Weighted clusters for the spin-1/2 XXZ model on the stacked Lieb lattice, J = (1, 1, 1), Δ = 0.5

Spins 1/2 sit on the infinite stacked Lieb lattice (identical layers directly above each other). Its 3D cell has three sites (A, B1, B2), and B1(0,1,0) is B1 shifted by (0,1,0) cells. Each cell's seven bonds form three symmetry classes:
class 1, J₁ = 1: A–B1, A–B1(0,1,0), A–B2, A–B2(1,0,0) (in a layer, making sheets)
class 2, J₂ = 1: A–A(0,0,1) (between layers, making chains)
class 3, J₃ = 1: B1–B1(0,0,1), B2–B2(0,0,1) (between layers, making chains)
H = Σ J (SˣᵢSˣⱼ + SʸᵢSʸⱼ + Δ SᶻᵢSᶻⱼ) counts each bond once, with Δ = 0.5 and ħ = 1. Bound the ground-state energy per site, e.

Bounds are rounded outwards (lower ones down, upper ones up). Unless stated otherwise, gaps and percentages come from the printed numbers.

Let t₁, t₂, t₃ be the means of ⟨SˣSˣ + SʸSʸ⟩ over each class and z₁, z₂, z₃ those of ⟨SᶻSᶻ⟩ over each class. Then e = (4/3)t₁ + (1/3)t₂ + (2/3)t₃ + (2/3)z₁ + (1/6)z₂ + (1/3)z₃. One bond splits by its total Sᶻ, with levels −0.625, 0.375, 0.125. Term by term, e ≥ −(7/3) × 0.625 > −1.4584.

Any state bounds e from above. These repeat a unit along the given cell vectors, perhaps with commuting or disjoint gates on top, so that interval arithmetic can evaluate them on the infinite lattice.
optimized unit | repeated by | e ≤
six unentangled spins | (1,0,0) (0,1,0) (0,0,2) | −0.5833
six spins with 14 commuting gates exp(−iθSᶻSᶻ), one a bond, in local axes | (1,0,0) (0,1,0) (0,0,2) | −0.6636
one 12-site cluster | (1,0,0) (0,1,2) (0,1,−2) | −0.6374
one 16-site and one 8-site cluster joined by six 4-site gates | (1,1,0) (1,−1,2) (1,−1,−2) | −0.6639

For Anderson's cluster bound, spread one cell's total couplings, 4 for t₁, 1 for t₂, 2 for t₃, 2 for z₁, 0.5 for z₂ and 1 for z₃, over the matching terms in a cluster, to make an operator W. Averaged over its symmetry copies, ⟨W⟩ = 3e in the ground state, so e ≥ λ/3 for its lowest eigenvalue λ. The weights can be tuned, and other terms added with weights that cancel over equivalent places, since neither changes that average. These are six of 48 clusters tried with tuned weights, each the best trade-off of bound and simplicity in its size range, except V, picked as a weaker contrast:
I, a class-3 bond with four of its six neighbours: B1, B1(0,0,1), A(0,−1,0), A(0,−1,1), A, B1(0,0,−1)
II, B1 with its four neighbours and three further sites: B1, A(0,−1,0), A, B1(0,0,1), B1(0,0,−1), A(0,−1,1), A(0,−1,−1), B1(0,−1,0)
III, a class-1 bond with its eight neighbours: A, B1, A(0,−1,0), B1(0,1,0), A(0,0,1), A(0,0,−1), B1(0,0,1), B1(0,0,−1), B2, B2(1,0,0)
IV, a class-1 bond with its eight neighbours and two further sites: A, B1, A(0,−1,0), B1(0,1,0), A(0,0,1), A(0,0,−1), B1(0,0,1), B1(0,0,−1), B2, B2(1,0,0), B1(0,0,2), B1(0,0,−2)
V, a class-2 bond with its ten neighbours: A, A(0,0,1), A(0,0,−1), A(0,0,2), B1, B2, B1(0,1,0), B1(0,0,1), B2(1,0,0), B2(0,0,1), B1(0,1,1), B2(1,0,1)
VI, a class-1 bond with its eight neighbours and four further sites: A, B1, A(0,−1,0), B1(0,1,0), A(0,0,1), A(0,0,−1), B1(0,0,1), B1(0,0,−1), B2, B2(1,0,0), A(0,−1,1), A(0,−1,−1), B1(0,0,2), B1(0,0,−2)

The table has certified lower bounds on e, with the number of free weights in brackets. The gap is from a row's best bound to the best trial state's energy, relative to that energy's magnitude, 0.6639.
cluster | sites | bonds by class | equal weights | tuned weights | added pair terms | added four-site terms | gap | seconds
I | 6 | 3+1+2 | −0.8421 | −0.8089 (6) | −0.7880 (14) | −0.7863 (48) | 18% | 0.2
II | 8 | 5+2+2 | −0.8313 | −0.7638 (6) | −0.7630 (12) | −0.7629 (40) | 15% | 0.8
III | 10 | 7+2+2 | −0.7713 | −0.7254 (8) | −0.7147 (20) | not run | 7.7% | 1
IV | 12 | 7+2+4 | −0.7649 | −0.7185 (10) | −0.7076 (30) | not run | 6.6% | 5
V | 12 | 8+3+4 | −0.7756 | −0.7743 (2) | −0.7677 (4) | −0.7671 (30) | 16% | 3
VI | 14 | 9+4+4 | −0.7442 | −0.7125 (14) | −0.6989 (48) | not run | 5.3% | 31
On VI, tuned weights close 39% of the gap from −0.7442 and added pair terms 17%. The 10 sites of III beat the 12 of V by 0.0524.

Number the sites of IV from 1 to 12. Each row's terms share its weight evenly.
for | terms | equal weight | mean in a ground state of that W | tuned weight
t₁ | 1–2 | 4/7 | −0.218 | 2.68
t₁ | 1–4 | 4/7 | −0.299 | 0.35
t₁ | 1–9, 1–10 | 8/7 | −0.299 | 0.7
t₁ | 2–3 | 4/7 | −0.377 | 0.59
t₁ | 5–7, 6–8 | 8/7 | −0.319 | −0.32
t₂ | 1–5, 1–6 | 1 | −0.249 | 1
t₃ | 2–7, 2–8 | 1 | −0.211 | 1.78
t₃ | 7–11, 8–12 | 1 | −0.352 | 0.22
z₁ | 1–2 | 2/7 | −0.037 | −1.08
z₁ | 1–4 | 2/7 | −0.057 | 0.65
z₁ | 1–9, 1–10 | 4/7 | −0.057 | 1.28
z₁ | 2–3 | 2/7 | −0.140 | 0.41
z₁ | 5–7, 6–8 | 4/7 | −0.106 | 0.74
z₂ | 1–5, 1–6 | 0.5 | −0.038 | 0.5
z₃ | 2–7, 2–8 | 0.5 | −0.045 | 0.86
z₃ | 7–11, 8–12 | 0.5 | −0.127 | 0.14
Equal weights let t₁ be −0.377 on 2–3 but −0.218 on the equivalent 1–2. Tuning gives these two terms the weights 0.59 and 2.7, and both means become −0.277 in a mixture of the tuned W's lowest states. For total Sᶻ = 0, 1, 2, 3, 4, W's lowest levels are −2.1554, −2.1554, −2.1537, −2.0874, −1.8464, and no other sector goes below the least of them. With these rounded weights, interval Cholesky factorization proves W ≥ −2.1555, so e ≥ −0.7185.

That optimum still tells apart operators that the lattice makes equivalent. Added terms equalize the sets (a), (b) and (c) in turn, each the best of up to four tried, using seven of the 20 further free weights.
set | added terms | mean just before its turn | weight
(a) | SˣSˣ + SʸSʸ on 1–7, 1–8 | 0.232 | −0.63
(a) | SˣSˣ + SʸSʸ on 2–5, 2–6 | 0.229 | −0.52
(a) | SˣSˣ + SʸSʸ on 3–7, 3–8 | 0.243 | 0.14
(a) | SˣSˣ + SʸSʸ on 4–5, 4–6 | 0.264 | 0.39
(a) | SˣSˣ + SʸSʸ on 5–9, 5–10, 6–9, 6–10 | 0.264 | 0.69
(a) | SˣSˣ + SʸSʸ on 5–11, 6–12 | 0.225 | −0.07
(b) | SˣSˣ + SʸSʸ on 2–9, 2–10 | 0.229 | −0.67
(b) | SˣSˣ + SʸSʸ on 4–9, 4–10 | 0.262 | 0.67
(c) | SˣSˣ + SʸSʸ on 2–4 | 0.233 | −0.31
(c) | SˣSˣ + SʸSʸ on 9–10 | 0.269 | 0.31
The 16 earlier weights are now 0.49, 1.07, 1.85, 0.57, 0.02, 1, 1.97, 0.03, 1.61, −0.22, −0.07, 0.33, 0.35, 0.5, 0.37, 0.63. With this rounding, W ≥ −2.1315, so e ≥ −0.7105, a gain of 0.008. With unrounded weights, the three steps bring 40%, 38% and 22% of the gain. The table's −0.7076 comes from a separate certificate, with all 30 free weights tuned to seven decimals.

The best lower bound is the table's entry for VI with added pair terms, whose certificate isn't printed. So −0.6989 ≤ e ≤ −0.6639, which is 0.0806 to 0.1156 below the unentangled state's −0.5833. Quantum Monte Carlo on 1080 sites at temperature 1/40 gives an uncertified −0.6731 ± 0.0002, 74% of the way from the lower bound to the upper.
uncertified mean | optimum of cluster VI | best trial state | difference × coefficient in e
t₁ | −0.2709 | −0.2589 | 0.0160
t₂ | −0.2614 | −0.2491 | 0.0041
t₃ | −0.2883 | −0.2774 | 0.0073
z₁ | −0.0478 | −0.0410 | 0.0045
z₂ | −0.0358 | −0.0320 | 0.0006
z₃ | −0.0613 | −0.0542 | 0.0024
The last column adds up to 0.0349, which differs from cluster VI's gap of 0.0350 owing to rounding.

Retuning cluster IV, without added terms, at other values of Δ gives these bounds, beside some of its uncertified means:
Δ | e ≥ | z₁ | z₂ | z₃
−0.1 | −0.6508 | −0.04 | −0.02 | −0.05
0.1 | −0.6712 | −0.04 | −0.02 | −0.06
0.3 | −0.6937 | −0.05 | −0.03 | −0.07
0.7 | −0.7473 | −0.07 | −0.05 | −0.08
0.9 | −0.7841 | −0.09 | −0.07 | −0.11
1.3 | −0.9146 | −0.18 | −0.17 | −0.18
Used as a trial state at another Δ, the original ground state has energy e + ((4/3)z₁ + (1/3)z₂ + (2/3)z₃)(Δ − 0.5), which can't be below that row's bound. Since e ≤ −0.6639, Δ = 0.9 gives (4/3)z₁ + (1/3)z₂ + (2/3)z₃ ≥ (−0.7841 + 0.6639)/0.4 ≥ −0.301 and Δ = −0.1 gives (4/3)z₁ + (1/3)z₂ + (2/3)z₃ ≤ (−0.6508 + 0.6639)/(−0.6) ≤ −0.021.